Bounds on the magnetization curve of the spin-1 Heisenberg antiferromagnet on the maple-leaf lattice, J = (1, 3/4, 1/4)

Spins 1 sit on the infinite maple-leaf lattice (3⁴.6). Its 2D cell has six sites (A1 to A6), and A4(0,−1) is A4 shifted by (0,−1) cells. Each cell's 15 bonds form three symmetry classes:
class 1, J₁ = 1: A1–A2, A1–A5, A2–A5, A3–A4, A3–A6, A4–A6 (making triangles)
class 2, J₂ = 3/4: A1–A4(0,−1), A2–A6, A3–A5(−1,0) (making dimers)
class 3, J₃ = 1/4: A1–A3(1,0), A1–A6(0,−1), A2–A3, A2–A4(0,−1), A4–A5(−1,0), A5–A6 (making hexagons)
H = Σ J Sᵢ·Sⱼ − h Σ Sᶻᵢ counts each bond once, with ħ = 1. Bound the ground-state energy per site e at every h ≥ 0, and the field h* at which all spins become polarized.

Decimal bounds and ranges are rounded outwards (lower ends down, upper ends up), the cone's coefficient of sin²θ up and its highest h down. Gaps come from the rounded bounds.

Let c₁, c₂, c₃ be the mean of ⟨S·S⟩ over each class, and m that of ⟨Sᶻ⟩. Then e = c₁ + (3/8)c₂ + (1/4)c₃ − hm. A piece with total spin T has Tᶻ ≤ T, so any rising line under its levels, plotted against T, is an operator inequality in Tᶻ. Averaged over the piece's symmetry copies, it holds for these means in any state. S₁, S₂, … are a piece's spins as listed, and a sum of spins shares its letter with its quantum number.

The bond A1–A2 has levels −2, −1, 1 at T = 0, 1, 2, so c₁ ≥ max[−2, 2m − 2, 4m − 3].
The bond A1–A4(0,−1) likewise gives c₂ ≥ max[−2, 2m − 2, 4m − 3].
The bond A1–A3(1,0) likewise gives c₃ ≥ max[−2, 2m − 2, 4m − 3].
(a) On the triangle {A1, A2, A5}, T = S₁+S₂+S₃ gives S₁·S₂ + S₁·S₃ + S₂·S₃ = (1/2)T(T+1) − 3. Its lowest level for each T is −3, −2, 0, 3 at T = 0, 1, 2, 3, and Tᶻ averages to 3m. So
  3c₁ ≥ max[−3, 3m − 3, 6m − 4, 9m − 6].
(b) The triangle {A1, A5, A3(1,0)} has the levels of (a), and Tᶻ averages to 3m. So
  c₁ + c₂ + c₃ ≥ max[−3, 3m − 3, 6m − 4, 9m − 6].
(c) On the braced square {A1, A4(1,0), A5, A3(1,0)}, K = S₁+S₂, L = S₃+S₄ and T = K+L give K·L + 3S₃·S₄ = (1/2)T(T+1) + L(L+1) − (1/2)K(K+1) − 6. Its lowest level for each T is −6, −6, −6, −1, 7 at T = 0, 1, 2, 3, 4, and Tᶻ averages to 4m. So
  2c₁ + 3c₂ + 2c₃ ≥ max[−6, 20m − 16, 32m − 25].

Minimizing e under these, with c₁ ≤ 1, c₂ ≤ 1, c₃ ≤ 1 and |m| ≤ 1, gives a broken line:
h | optimal c₁, c₂, c₃ | optimal m | e ≥
0 to 3/4 | −1, 0, −2 | 0 | −3/2
3/4 to 7/4 | −3/4, −3/2, 0 | 1/4 | −21/16 − (1/4)h
7/4 to 13/4 | −2/3, −4/3, 0 | 1/3 | −7/6 − (1/3)h
13/4 to 7/2 | −1/3, −1, 1/3 | 1/2 | −5/8 − (1/2)h
7/2 to 5 | 0, −1/3, 1/3 | 2/3 | −1/24 − (2/3)h
above 5 | 1, 1, 1 | 1 | 13/8 − h
As e is concave in h, and its slope is at least −1, only the corners need proof, each by a positive combination of the inequalities. For example:
  h = 0: e = (3/4)c₁ + (1/8)(2c₁ + 3c₂ + 2c₃) ≥ −3/4 − 3/4 = −3/2
  h = 13/4: e = (1/8)(c₂ − 2m) + (3/4)(c₁ − 2m) + (1/4)(c₁ + c₂ + c₃ − 6m) ≥ −1/4 − 1 − 1 = −9/4
  h = 5: e = (1/8)(c₂ − 4m) + (3/4)(c₁ − 3m) + (1/4)(c₁ + c₂ + c₃ − 9m) ≥ −3/8 − 3/2 − 3/2 = −27/8

Trial states give upper bounds. In the cone state the spins have azimuth 0° at A1, 120° at A2, 225° at A3, 105° at A4, 240° at A5, 345° at A6, advancing by 240° and 240° per cell along the axes, and one polar angle θ. So e ≤ −0.8298 sin²θ + (13/8) cos²θ − h cos θ, which is least at cos θ ≈ 0.2037 h, up to 1.
State 1 has each class-1 triangle at its lowest level with T = Tᶻ = 0: c₁ = −1, c₂ = 0, c₃ = 0 and m = 0, so e ≤ −1.
State 2 has each class-1 triangle at its lowest level with T = Tᶻ = 1, shared equally by its sites: c₁ = −2/3, c₂ = 1/9, c₃ = 1/9 and m = 1/3, so e ≤ −43/72 − (1/3)h.
State 3 has all spins up: c₁ = 1, c₂ = 1, c₃ = 1 and m = 1, so e ≤ 13/8 − h.

The pieces are added one at a time below. Gaps are relative to 1.000, the size of the trial energy at h = 0. The last column is what the inequalities allow once e is at most the trial energy, before that is rounded.
h | e ≥ from bonds | with (a) | with (b) | with (c) | e ≤ | gap | m over its saturated value
0 | −3.250 | −2.250 | −1.750 | −1.500 | −1.000 (state 1) | 50% | ≤ 0.39
1 | −3.250 | −2.250 | −1.750 | −1.563 | −1.000 (state 1) | 56% | ≤ 0.55
2 | −3.250 | −2.250 | −1.834 | −1.834 | −1.263 (state 2) | 57% | ≤ 0.71
3 | −3.250 | −2.500 | −2.167 | −2.167 | −1.746 (cone) | 42% | 0.10 to 0.82
4 | −3.625 | −2.959 | −2.709 | −2.709 | −2.459 (cone) | 25% | 0.31 to 0.92

Above h = 5 the lower bound equals the polarized state's energy, so h* ≤ 5. The cone is lower than that state up to h = 4.909. So 4.909 ≤ h* ≤ 5.000.